The scattering parameter of the short-range Ewald potential in the d wave, bounded by its Born series

In the continuum in three dimensions, H = −∇² + g v(r) (ħ = 1, mass ½), with v(r) = erfc(r)/r. At zero energy and ℓ = 2 the radial function R approaches r² − a/r³. How tightly do N Born terms confine a at g = −21 and g = 50, and what changes with ℓ = 3?

Bounds are rounded outwards (lower ones down, upper ones up), as is the limit on the eigenvalues x, but coefficients in formulas go to the nearest. Percentages, except shares of μ, come from the printed numbers.

In the Born series a = m₀g − m₁g² + m₂g³ − …, each order inserts v and the zero-energy Green function min(r, s)²/(5 max(r, s)³) once more. Piecewise Taylor polynomials enclose these nested integrals in 0.7 s:

m₀ = ∫ r⁶ v dr/5 ≈ 0.06250000
m₁ ≈ 0.0005308540, m₂ ≈ 9.399066×10⁻⁶, m₃ ≈ 2.134304×10⁻⁷, m₄ ≈ 5.406084×10⁻⁹, m₅ ≈ 1.445488×10⁻¹⁰, m₆ ≈ 3.977422×10⁻¹²

These are moments of a positive measure μ on the eigenvalues x of the Birman–Schwinger kernel K = √v (−∇²)⁻¹ √v, and a = ∫ g dμ/(1 + gx). Here Tr K ≈ 0.11284 and Tr K² ≈ 0.0014147, which exceeds each x², so 0 < x < 1/26. For g > −26, Jensen's inequality for dμ shows that 0.0625000g/(1 + 0.00849366g) is below a for repulsion and above it for attraction. For x dμ it gives a ≤ 0.0625000g − 0.000530854g²/(1 + 0.0177056g). For (1 − 26x)dμ, whose mean is (m₁ − 26m₂)/(m₀ − 26m₁) ≈ 0.00588278, it gives a ≥ 0.0574912g/(1 + 0.00588278g) + 0.00500880g/(1 + g/26). With m₀m₂ − m₁² ≈ 3.0564×10⁻⁷, m₀m₃ − m₁m₂ ≈ 8.3499×10⁻⁹ and m₁m₃ − m₂² ≈ 2.4958×10⁻¹¹, the two-point Gauss rule sharpens the first formula to (0.0625000g + 0.00117663g²)/(1 + 0.0273197g + 0.0000816591g²). Decimals are shown rounded, while these formulas, the Born sums and the bounds use unrounded ones. The tables use such rules for N moments, fixing nodes at the ends of the range as needed (Radau, Lobatto), and gaps are relative to a as found by direct integration.

At g = −21 the sector has no bound state, since 21 < 26:
N | Born sum | lower | upper | gap
1 | −1.313 | −6.83 | −1.31 | 320%
2 | −1.547 | −2.53 | −1.59 | 54%
3 | −1.634 | −1.93 | −1.685 | 14%
4 | −1.675 | −1.791 | −1.716 | 4.3%
5 | −1.697 | −1.746 | −1.7249 | 1.2%
6 | −1.710 | −1.7322 | −1.72683 | 0.31%
7 | −1.717 | −1.72811 | −1.727139 | 0.056%
Direct integration (uncertified) gives −1.727189, so the four-term sum misses by 3.0% and the Gauss rule by 0.65%.

At g = 50 the series diverges, its radius being below m₂/m₃ ≈ 44.04:
N | Born sum | lower | upper | gap
1 | 3.125 | 1.06 | 3.13 | 87%
2 | 1.798 | 2.19 | 2.68 | 21%
3 | 2.973 | 2.306 | 2.422 | 4.9%
4 | 1.639 | 2.360 | 2.390 | 1.3%
5 | 3.328 | 2.3665 | 2.3733 | 0.29%
6 | 1.070 | 2.37041 | 2.3719 | 0.063%
7 | 4.177 | 2.37062 | 2.370896 | 0.012%
Direct integration (uncertified) gives 2.370822, so the upper bound has 64% of the slack at N = 4.

With ℓ = 3, R approaches r³ − a/r⁴:
m₀ = ∫ r⁸ v dr/7 ≈ 0.1171875
m₁ ≈ 0.0002910925, m₂ ≈ 2.063915×10⁻⁶, m₃ ≈ 2.135511×10⁻⁸
Now Tr K ≈ 0.080599 and Tr K³ ≈ 5.9571×10⁻⁶, so 0 < x < 1/55. For g > −55, 0.111988g/(1 + 0.00175511g) + 0.00519982g/(1 + g/55) ≤ a ≤ 0.117188g − 0.000291093g²/(1 + 0.00709024g). At g = −21 that is −2.6184 ≤ a ≤ −2.6117, around the integrated −2.61410, a gap of 0.26% instead of 14%. The Gauss rule (0.117188g + 0.00112724g²)/(1 + 0.0121031g + 0.0000124519g²) gives a ≤ −2.61381. Numerically, the largest x is 1/63.52 instead of 1/35.01, and its share of μ 2.4% instead of 11%.